Charge transfer with three strictly correlated electrons on 11 sites of a kagome lattice

A finite lattice model has three electrons, at most one per site. Along two unit vectors at 60°, the sites are A (2,0), B (2,1), C (0,2), D (1,2), E (2,2), F (3,2), G (4,2), H (5,2), J (0,3), K (2,3), L (1,4):

    A
     B
  C D E F G H
   J   K
      L

The Coulomb pair energy 100/r is rounded to w = 100, 58, 50, 38, 33, 29, 28, 25, 23, 22, 20 at squared distances r² = 1, 3, 4, 7, 9, 12, 13, 16, 19, 21, 25. For 0 ≤ x ≤ 0.4 the mean occupations are ρ = A x, B 0.4, C 0.1, D 0.4 − x, E 1 − x, F 0.3, G 0.1, H 0.1, J 0.2, K 0.3, L 0.1 + x. A plan is a mixture of configurations (lists of occupied sites) with these means, and V(x) is the least mean repulsion of any plan.

The pair energies are
    B  C   D   E   F   G   H   J   K   L
A 100 50  58  50  38  29  23  38  33  28
B     58 100 100  58  38  28  50  50  38
C        100  50  33  25  20 100  38  38
D            100  50  33  25 100  58  50
E                100  50  33  58 100  58
F                    100  50  38 100  50
G                        100  28  58  38
H                             22  38  29
J                                 50  58
K                                    100

Lower bounds. For a potential u on the sites, let c be the least of repulsion minus summed u over the 165 configurations. Averaging over a plan gives V(x) ≥ c + Σ u_i ρ_i(x), a line of slope u_A + u_L − u_D − u_E. Each u below is optimal at the stated x, and a configuration that attains c is in brackets.
1. At x = 0, u = (37, 104, 42, 109, 155, 92, 25, 0, 55, 97, 43) has c = 183 − 289 = −106 (AEK) and Σuρ = 318.9 − 184x, so V ≥ 212.9 − 184x.
2. At x = 0.4, u = (23, 83, 27, 83, 131, 81, 23, 0, 38, 85, 38) has c = 183 − 239 = −56 (AEK) and Σuρ = 263.6 − 153x, so V ≥ 207.6 − 153x.
3. Lines 1 and 2 cross at x ≈ 0.17, where u = (25, 92, 29, 96, 142, 92, 25, 0, 42, 96, 42) has c = 183 − 263 = −80 (AEK) and Σuρ = 291.6 − 171x, so V ≥ 211.6 − 171x.
4. Lines 2 and 3 cross at x ≈ 0.22, where u = (25, 85, 29, 89, 135, 85, 25, 0, 42, 89, 42) has c = 183 − 249 = −66 (AEK) and Σuρ = 274.8 − 157x, so V ≥ 208.8 − 157x.

Upper bounds. At both ends, and wherever the highest line changes, a plan attains it:
x = 0: 0.2 BEK + 0.2 DEF + 0.1 BEJ + 0.1 BEL + 0.1 CEK + 0.1 DEG + 0.1 DEH + 0.1 EFJ costs 0.2·250 + 0.2·250 + 0.1·208 + 0.1·196 + 0.1·188 + 0.1·183 + 0.1·158 + 0.1·196 = 212.9.
Lines 1 and 3, x = 1.3/13 = 0.1: 0.2 BEL + 0.1 AEK + 0.1 BEK + 0.1 BJK + 0.1 CEF + 0.1 DEF + 0.1 DEG + 0.1 DEH + 0.1 EFJ costs 0.2·196 + 0.1·183 + 0.1·250 + 0.1·150 + 0.1·183 + 0.1·250 + 0.1·183 + 0.1·158 + 0.1·196 = 194.5.
Lines 3 and 4, x = 2.8/14 = 0.2: 0.2 AEK + 0.2 BEL + 0.1 BFL + 0.1 BJK + 0.1 CEF + 0.1 DEG + 0.1 DEH + 0.1 EFJ costs 0.2·183 + 0.2·196 + 0.1·146 + 0.1·150 + 0.1·183 + 0.1·183 + 0.1·158 + 0.1·196 = 177.4.
Lines 4 and 2, x = 1.2/4 = 0.3: 0.2 AEK + 0.2 BFL + 0.1 AEL + 0.1 BEL + 0.1 BJK + 0.1 CEF + 0.1 DEH + 0.1 EGJ costs 0.2·183 + 0.2·146 + 0.1·136 + 0.1·196 + 0.1·150 + 0.1·183 + 0.1·158 + 0.1·136 = 161.7.
x = 0.4: 0.3 BFL + 0.2 AEK + 0.2 AEL + 0.1 BJK + 0.1 CEG + 0.1 EHJ costs 0.3·146 + 0.2·183 + 0.2·136 + 0.1·150 + 0.1·125 + 0.1·113 = 146.4.
Mixing neighbouring plans attains it in between, so V is exact throughout. Its greatest sag below its end-to-end chord is 2.25, and relative to that the largest gap was 41% with 2 lines and 14% with 3.

At a kink two potentials are optimal, so their difference stops a combination of counts n from fluctuating:
x | slope | in every optimal plan
0.1 | −184 → −171 | 13n(FGH) + 12n(KL) + n(AB) = 13, and also n(ABFGH) = 1
0.2 | −171 → −157 | n(BDEFK) = 2
0.3 | −157 → −153 | 2n(H) + n(ABCG) − n(D) = 1, and also n(ABCGH) = 1
For any bias b between −171 and −157, V(x) − bx is least at x = 0.2.